The best order of 6 unequal line charges in a linear harmonic trap

6 classical particles move on the x axis: 2 of kind A (charge q = 1, trap energy 0.5x²), 3 of kind B (charge q = 2, trap energy x²) and 1 of kind C (charge q = 9, trap energy 4.5x²). A pair at distance r adds −qq′ ln r. Find the order in the ground state, and enclose its energy E₀.

Bounds, including the cost of other orders, are rounded outwards (lower ones down, upper ones up), and the closest rival's energy down and its slack up. Percentages come from the printed bounds.

Clusters first. Write each trap energy as kx²/2. The k total 17, so Lagrange's identity bounds the trap energy below by Σ_pairs kk′r²/34, and each pair can be minimized alone.
pair | number | energy | best r | minimum
AA | 1 | (1/34)r² − ln r | 4.123 | −0.9166
AB | 6 | (1/17)r² − 2 ln r | 4.123 | −1.8332
AC | 2 | (9/34)r² − 9 ln r | 4.123 | −8.2495
BB | 3 | (2/17)r² − 4 ln r | 4.123 | −3.6664
BC | 3 | (9/17)r² − 18 ln r | 4.123 | −16.4989
So E₀ ≥ −88.92. The sum of a triple's three such pair energies has the minimum (certified as below) ABA −4.101 (×3), ACA −16.716 (×1), ABB −6.522 (×6), ACB −25.268 (×6), BBB −9.613 (×1), BCB −34.190 (×3). Each pair lies in 4 triples, and dividing the total by 4 gives E₀ ≥ −82.99. The 15 clusters of 4, divided by 6, give −77.89. The 6 clusters of 5, divided by 4, give −74.12.

In a fixed order each pair energy is convex in x′ − x, so it lies above its tangent at trial positions, a constant force qq′/r. The particles then decouple. With G the net force on one from the others, minimizing kx²/2 − Gx gives E ≥ E_trial − Σ (kx − G)²/(2k) for that whole order. Take AABCBB at −4.6, −3.72, −2.64, 0, 2.67, 4.11. For each later particle, a row gives the distance, the pair energy and the force on that particle.
A₁ | 0.88, 0.12783, 1.136 | 1.96, −1.34589, 1.02 | 4.6, −13.73451, 1.957 | 7.27, −3.96751, 0.275 | 8.71, −4.32894, 0.23
A₂ | 1.08, −0.15392, 1.852 | 3.72, −11.82351, 2.419 | 6.39, −3.70947, 0.313 | 7.83, −4.11593, 0.255
B₃ | 2.64, −17.47402, 6.818 | 5.31, −6.67837, 0.753 | 6.75, −7.63817, 0.593
C₄ | 2.67, −17.67741, 6.742 | 4.11, −25.44161, 4.38
B₅ | 1.44, −1.45857, 2.778
particle | G | kx | slack
A₁ | −4.618 | −4.6 | 0.00016
A₂ | −3.703 | −3.72 | 0.00014
B₃ | −5.292 | −5.28 | 3.6×10⁻⁵
C₄ | 0.072 | 0 | 0.00029
B₅ | 5.305 | 5.34 | 0.00031
B₆ | 8.236 | 8.22 | 6.4×10⁻⁵
The rows' pair energies sum to −23.24902 − 19.80283 − 31.79056 − 43.11902 − 1.45857, and the trap adds 48.48980. The minimum for AABCBB is therefore in [−70.93120, −70.93020].

trial for AABCBB | lower | upper | gap/(Σ_pairs qq′)
equal spacing 1.7 from −4.95, matched to the equilibrium | −91 | −63 | 29%
equilibrium rounded to 0.1 | −70.961 | −70.919 | 0.043%
equilibrium rounded to 0.01 | −70.93120 | −70.93020 | 0.0010%
equilibrium rounded to 0.001 | −70.9304905 | −70.9304877 | 2.9×10⁻⁶%
Here Σ_pairs qq′ = 97. Measured from the final upper bound, the cluster bounds leave 19%, 12%, 7.2% and 3.3%.

The closest rival, ABACBB, taken at −4.57, −3.37, −2.3, 0.01, 2.67, 4.11, has the unbalanced forces −0.009, 0.015, −0.001, −0.061, −0.01, 0.025, so it can't go below its energy less its slack, −70.9189 − 0.0005 = −70.9194. Certifying all 30 orders (up to reflection) at their equilibria, in interval arithmetic, took 0.05 s. The table has the lowest 14 and the highest two.
rank | order | spacings | E, at least
1 | AABCBB | 0.89, 1.08, 2.64, 2.66, 1.45 | −70.9304892
2 | ABACBB | 1.20, 1.07, 2.31, 2.66, 1.45 | −70.9191
3 | ABBCBA | 1.19, 1.32, 2.59, 2.76, 1.25 | −70.9013
4 | ABBCAB | 1.19, 1.32, 2.59, 2.40, 1.18 | −70.820
5 | BAACBB | 1.10, 0.77, 2.29, 2.66, 1.45 | −70.794
6 | ABCABB | 1.25, 2.76, 2.26, 1.02, 1.39 | −70.782
7 | ABCBAB | 1.25, 2.76, 2.58, 1.01, 1.09 | −70.777
8 | BACABB | 1.17, 2.40, 2.26, 1.02, 1.39 | −70.700
9 | BABCAB | 1.09, 1.01, 2.58, 2.40, 1.17 | −70.694
10 | AACBBB | 0.96, 2.51, 2.55, 1.26, 1.38 | −70.489
11 | AABBCB | 0.87, 1.03, 1.24, 2.55, 2.94 | −70.385
12 | ABBACB | 1.18, 1.27, 0.98, 2.22, 2.94 | −70.354
13 | ABABCB | 1.17, 0.99, 0.96, 2.54, 2.94 | −70.330
14 | BABACB | 1.07, 0.97, 0.97, 2.22, 2.94 | −70.221
29 | BBBAAC | 1.35, 1.19, 0.89, 0.68, 2.19 | −68.35
30 | BBAABC | 1.34, 0.91, 0.64, 0.89, 2.51 | −68.30
The first equilibrium's energy is at most −70.9304891. So −70.9304892 ≤ E₀ ≤ −70.9304891, and the ground state is AABCBB. Any inequivalent order costs at least 0.011 more, about 0.011% of Σ_pairs qq′.